Magnetization steps of spins 3/2 on a ring of 7 with one edge capped

All 8 sites have spin s = 3/2. H = Σ J Sᵢ·Sⱼ over 9 bonds:
J = 1 on 1–2, 1–7, 1–8, 2–3, 2–8, 3–4, 4–5, 5–6, 6–7
Bound the lowest energy E(S) of each total spin. With M the total Sᶻ, which M are provably the ground state's in H − hM?

Bounds on E(S) are rounded outwards (lower ones down, upper ones up), and the largest ε is rounded up. Gaps, steps and percentages come from the printed numbers.

The polarized state has E(12) = 9×2.25 = 20.25. A magnon Σ uᵢS⁻ᵢ lowers this by ε if εuᵢ = Σⱼ J sⱼ(uᵢ − uⱼ). Here Σⱼ J sⱼ is 4.5 on {1,2} and 3 on {3…8}, which leads to ε(ε − 3)(ε − 6)(ε² − 6ε + 9/2)(ε³ − 12ε² + (81/2)ε − 135/4) = 0. The largest ε is the top root of ε³ − 12ε² + (81/2)ε − 135/4, just under 6.7218. With each spin split into 2s spins 1/2, magnons are bosons whose hard cores and SᶻSᶻ repulsion (J > 0) only raise the energy, so E(12 − k) ≥ 20.25 − 6.7218k, and ε is the saturation field.

For S = 4, split H − 2.5M into solvable pieces, whose minima add up to a lower bound. S(A) sums the spins on the sites A, and a ⊗ b → c gives the sizes of two spins and of their sum. M′ is a piece's own M:
  S₁·S₇ − M′ is least at 3/2 ⊗ 3/2 → 0: −3.75 − 1×0 = −3.75; likewise S₂·S₃
  0.9 S₃·S₄ − 1.25M′ is least at 3/2 ⊗ 3/2 → 1: 0.9×(−2.75) − 1.25×1 = −3.725; likewise S₆·S₇
  0.9 S₄·S₅ − M′ is least at 3/2 ⊗ 3/2 → 1: 0.9×(−2.75) − 1×1 = −3.475; likewise S₅·S₆
  0.1 S₄·S(3,5) − 0.25M′ is least at 3/2 ⊗ 3 → 3/2: 0.1×(−6) − 0.25×(3/2) = −0.975; likewise S₆·S(5,7)
  0.5 S(1,2,8)² − 1.5M′ is least at spin 1/2: 0.5×0.75 − 1.5×(1/2) = −0.375
Bonds in several pieces get their full J: 0.9 + 0.1 = 1 on 3–4, 4–5 (and bonds equivalent by symmetry). The pieces' fields total 1.5 + 1 = 2.5 on 1, 2; 1.25 + 1 + 0.25 = 2.5 on 3, 4, 6, 7; 2×1 + 2×0.25 = 2.5 on 5; 1.5 on 8. The field missing on single spins costs at most 1×(3/2) = 1.5. Subtract the squares' s(s+1) terms, 5.625. The sum is −2×3.75 − 2×3.725 − 2×3.475 − 2×0.975 − 0.375 − 1.5 − 5.625 = −31.35, so at M = S, E(S) ≥ −31.35 + 2.5S.

A moment bound minimizes ⟨H⟩ requiring only ⟨O†O⟩ ≥ 0 for spin polynomials O of a given degree (at degree 3, scalars and vectors on connected sites), and that S² acts as S(S+1) in the moments used. From degree 2 it also uses two facts about a sector's lowest state: ⟨[H, Sᵢ·Sⱼ×Sₖ]⟩ = 0, and ⟨[O, [H, O]]⟩ ≥ 0 for O = Σ c Sᵢ·Sⱼ. At S = 4 the sizes are 16 (<0.1 s), 230 (0.1 s) and 660 (0.5 s) moments. Certified bounds on E(S), with the pieces retuned for each S:
S | multiplets | magnons ≥ | pieces ≥ | degree 1 ≥ | degree 2 ≥ | degree 3 ≥ | trial ≤
11 | 7 | 13.528 | 12.750 | 5.444 | 13.434 | 13.528 | 13.529
10 | 28 | 6.806 | 6.250 | −0.140 | 7.388 | 7.589 | 7.696
9 | 84 | 0.084 | 0.250 | −5.188 | 1.935 | 2.192 | 2.495
8 | 202 | −6.638 | −5.289 | −9.700 | −2.952 | −2.658 | −2.290
7 | 406 | −13.359 | −10.036 | −13.681 | −7.276 | −6.964 | −6.509
6 | 700 | −20.081 | −14.250 | −17.135 | −11.035 | −10.722 | −10.226
5 | 1044 | −26.803 | −18.250 | −20.070 | −14.228 | −13.921 | −13.420
4 | 1351 | −33.525 | −21.350 | −22.495 | −16.846 | −16.558 | −16.122
3 | 1505 | −40.247 | −23.250 | −24.418 | −18.877 | −18.631 | −18.325
2 | 1400 | −46.968 | −23.250 | −25.850 | −20.348 | −20.151 | −19.953
1 | 1000 | −53.690 | −23.250 | −26.799 | −21.293 | −21.137 | −21.019
0 | 364 | −60.412 | −23.250 | −26.490 | −21.509 | −21.357 | −21.305

Relative to the spectrum's width, about 20.25 + 21.305 = 41.555, the worst gaps to the trial energies are 94% for magnons (at S = 0), 13% for pieces (at S = 4), 19% for degree 1 (at S = 11), 1.9% for degree 2 (at S = 6) and 1.2% for degree 3 (at S = 5).

M = S is lowest wherever its trial energy − hS is below the lower bound − hS′ of every other spin S′. That proves these steps below saturation:
  M = 0 between h = 0 and −21.137 + 21.305 = 0.168
  M = 1 between h = −21.019 + 21.357 = 0.338 and −20.151 + 21.019 = 0.868
  M = 2 between h = −19.953 + 21.137 = 1.184 and −18.631 + 19.953 = 1.322
  M = 10 between h = 7.696 − 2.192 = 5.504 and 13.528 − 7.696 = 5.832
  M = 11 between h = 13.529 − 7.589 = 5.94 and 20.25 − 13.529 = 6.721
The widest of these, at 11/12 of the full M, spans 12% of the saturation field. The table leaves M = 3, 4, 5, 6, 7, 8 and 9 undecided.